The order of the low levels of Li₂⁴⁺ at R = 1.25 bohr

Two electrons move in the continuum around fixed nuclei: Li(1) and Li(2) are a distance R apart, where R = 1.25. In atomic units Ĥ = h₁ + h₂ + 1/r₁₂, with h = −∇²/2 − 3/r_Li(1) − 3/r_Li(2). Energies omit the nuclear repulsion, 9/1.25 = 7.2. The point group is D∞h, of whose rotations about the z axis only multiples of 45° are used to sort the states. Levels are numbered 1¹Σg⁺, 2¹Σg⁺, … in each sector. How much of their order can be proved?

Bounds are rounded outwards (lower ones down, upper ones up). Gaps come from the printed numbers.

The states of h below −0.92 are counted by the eigenvalues above 1 of its Birman–Schwinger kernel. Expanding that in 1300 Sturmians, with a bound on the rest, shows that eigenvalue number 30 is at most 0.959, so there are only 29: 5×σg + 4×σu + 4×πu + 2×πg + 2×δg + δu + φu. Gaussian orbitals |i⟩ approximate those, and 3×σg + πg + δg + 2×σu + 2×πu more allow for correlation. Bounds on their residuals prove h ≥ Σ eᵢ|i⟩⟨i| − 0.92(1 − P), where P projects on all 42. These are the main ones used below, with their radius about the centre of charge and their e:

orbital | √⟨r²⟩ | e
1σg | 0.751 | −7.380
1σu | 0.856 | −6.291
1πu | 1.29 | −3.232
2σg | 1.83 | −2.658
3σg | 1.4 | −2.511
2σu | 2.1 | −2.226
1πg | 1.8 | −2.078
1δg | 2.2 | −1.772
2πu | 2.8 | −1.606
4σg | 3.5 | −1.383

Without repulsion a configuration has its bare energy, the sum of its e. A state with an electron outside P is only known to lie above −7.380 − 0.92 = −8.300, a ceiling on every bound from these orbitals. Bazley's projection restores part of the repulsion: by Cauchy–Schwarz, 1/r₁₂ is at least the operator that is (Q r₁₂ Q)⁻¹ on a set Q of configurations and 0 elsewhere, so that replacement lowers every level. Here Q holds all 1764 products, and the true Ĥ in the same space gives upper bounds (19 s). Each gap is relative to the level's distance below the one-electron ion at −7.378.

level | leading configuration (uncertified) | its bare energy | lower | upper | gap
1¹Σg⁺ | (1σg)² 94% | −7.380 − 7.380 = −14.760 | −13.558 | −13.508 | 0.82%
1³Σu⁺ | 1σg 1σu over 99% | −7.380 − 6.291 = −13.671 | −12.869 | −12.859 | 0.18%
1¹Σu⁺ | 1σg 1σu 97% | −7.380 − 6.291 = −13.671 | −12.005 | −11.857 | 3.3%
2¹Σg⁺ | (1σu)² 92% | −6.291 − 6.291 = −12.582 | −11.277 | −11.166 | 2.9%
1³Πu | 1σg 1πu 98% | −7.380 − 3.232 = −10.612 | −9.852 | −9.841 | 0.45%
1¹Πu | 1σg 1πu 96% | −7.380 − 3.232 = −10.612 | −9.751 | −9.722 | 1.2%
1³Σg⁺ | 1σg 2σg 98% | −7.380 − 2.658 = −10.038 | −9.450 | −9.440 | 0.48%
3¹Σg⁺ | 1σg 2σg 94% | −7.380 − 2.658 = −10.038 | −9.391 | −9.362 | 1.5%
2³Σg⁺ | 1σg 3σg 95% | −7.380 − 2.511 = −9.891 | −9.144 | −9.125 | 1.1%
2³Σu⁺ | 1σg 2σu 96% | −7.380 − 2.226 = −9.606 | −9.079 | −9.068 | 0.65%
2¹Σu⁺ | 1σg 2σu 91% | −7.380 − 2.226 = −9.606 | −9.054 | −9.030 | 1.5%
4¹Σg⁺ | 1σg 3σg 89% | −7.380 − 2.511 = −9.891 | −9.046 | −9.001 | 2.8%
1¹Πg | 1σg 1πg 65% | −7.380 − 2.078 = −9.458 | −8.931 | −8.922 | 0.58%
1³Πg | 1σg 1πg 72% | −7.380 − 2.078 = −9.458 | −8.904 | −8.893 | 0.73%
2³Πg | 1σu 1πu 72% | −6.291 − 3.232 = −9.523 | −8.716 | −8.697 | 1.4%
1³Δg | 1σg 1δg 95% | −7.380 − 1.772 = −9.152 | −8.657 | −8.642 | 1.2%
1¹Δg | 1σg 1δg 95% | −7.380 − 1.772 = −9.152 | −8.654 | −8.638 | 1.3%
2¹Πg | 1σu 1πu 61% | −6.291 − 3.232 = −9.523 | −8.647 | −8.608 | 3.2%
2³Πu | 1σg 2πu 94% | −7.380 − 1.606 = −8.986 | −8.566 | −8.555 | 0.93%
2¹Πu | 1σg 2πu 90% | −7.380 − 1.606 = −8.986 | −8.543 | −8.525 | 1.6%
3³Σg⁺ | 1σg 4σg 97% | −7.380 − 1.383 = −8.763 | −8.424 | −8.393 | 3.1%
5¹Σg⁺ | 1σg 4σg 93% | −7.380 − 1.383 = −8.763 | −8.410 | −8.366 | 4.5%

The same calculation puts every other level at −8.351 or above, so exactly 7·1 + 5·2 + 5·3 + 5·6 = 62 states lie lower, counting each level's spin and spatial degeneracy. The proved order is 1¹Σg⁺ < 1³Σu⁺ < 1¹Σu⁺ < 2¹Σg⁺ < 1³Πu < 1¹Πu < 1³Σg⁺ < 3¹Σg⁺ < 2³Σg⁺ < 2³Σu⁺ < {2¹Σu⁺, 4¹Σg⁺} < 1¹Πg < 1³Πg < 2³Πg < {1³Δg, 1¹Δg, 2¹Πg} < 2³Πu < 2¹Πu < {3³Σg⁺, 5¹Σg⁺}, with overlapping enclosures in braces. Repulsion puts 2³Σu⁺ below 4¹Σg⁺, although 1σg 2σu starts 0.285 above 1σg 3σg.

Separate Temple–Lehmann bounds with correlated Gaussians narrow 1¹Σg⁺ to [−13.5114465, −13.5114408], 1³Σu⁺ to [−12.85975678, −12.85975093], 1¹Σu⁺ to [−11.8691386, −11.8691155], 2¹Σg⁺ to [−11.175799, −11.175778], 1³Πu to [−9.8423911, −9.8423359] and 2³Σu⁺ to [−9.07214, −9.07194].

Where one configuration makes up at least half of both a triplet and a singlet of the same symmetry, the best of these enclosures test Hund's rule. The means are those of the pure configuration in each spin:

configuration | levels | ⟨r₁₂⟩ | ⟨1/r₁₂⟩ | singlet − triplet | lower level
1σg 1σu | 1³Σu⁺, 1¹Σu⁺ | 1.35, 0.700 | 0.821, 1.94 | [0.99061233, 0.99064128] | triplet
1σg 1πu | 1³Πu, 1¹Πu | 1.45, 1.32 | 0.803, 0.972 | [0.0913359, 0.1203911] | triplet
1σg 2σg | 1³Σg⁺, 3¹Σg⁺ | 1.86, 1.83 | 0.627, 0.738 | [0.049, 0.088] | triplet
1σg 3σg | 2³Σg⁺, 4¹Σg⁺ | 1.48, 1.44 | 0.814, 0.985 | [0.079, 0.143] | triplet
1σg 2σu | 2³Σu⁺, 2¹Σu⁺ | 2.09, 2.08 | 0.571, 0.646 | [0.01794, 0.04214] | triplet
1σg 1πg | 1³Πg, 1¹Πg | 1.84, 1.82 | 0.653, 0.703 | [−0.038, −0.018] | singlet
1σu 1πu | 2³Πg, 2¹Πg | 1.45, 1.43 | 0.809, 0.886 | [0.050, 0.108] | triplet
1σg 1δg | 1³Δg, 1¹Δg | 2.14, 2.14 | 0.540, 0.550 | [−0.012, 0.019] | undecided
1σg 2πu | 2³Πu, 2¹Πu | 2.72, 2.70 | 0.451, 0.491 | [0.012, 0.041] | triplet
1σg 4σg | 3³Σg⁺, 5¹Σg⁺ | 3.34, 3.33 | 0.370, 0.403 | [−0.017, 0.058] | undecided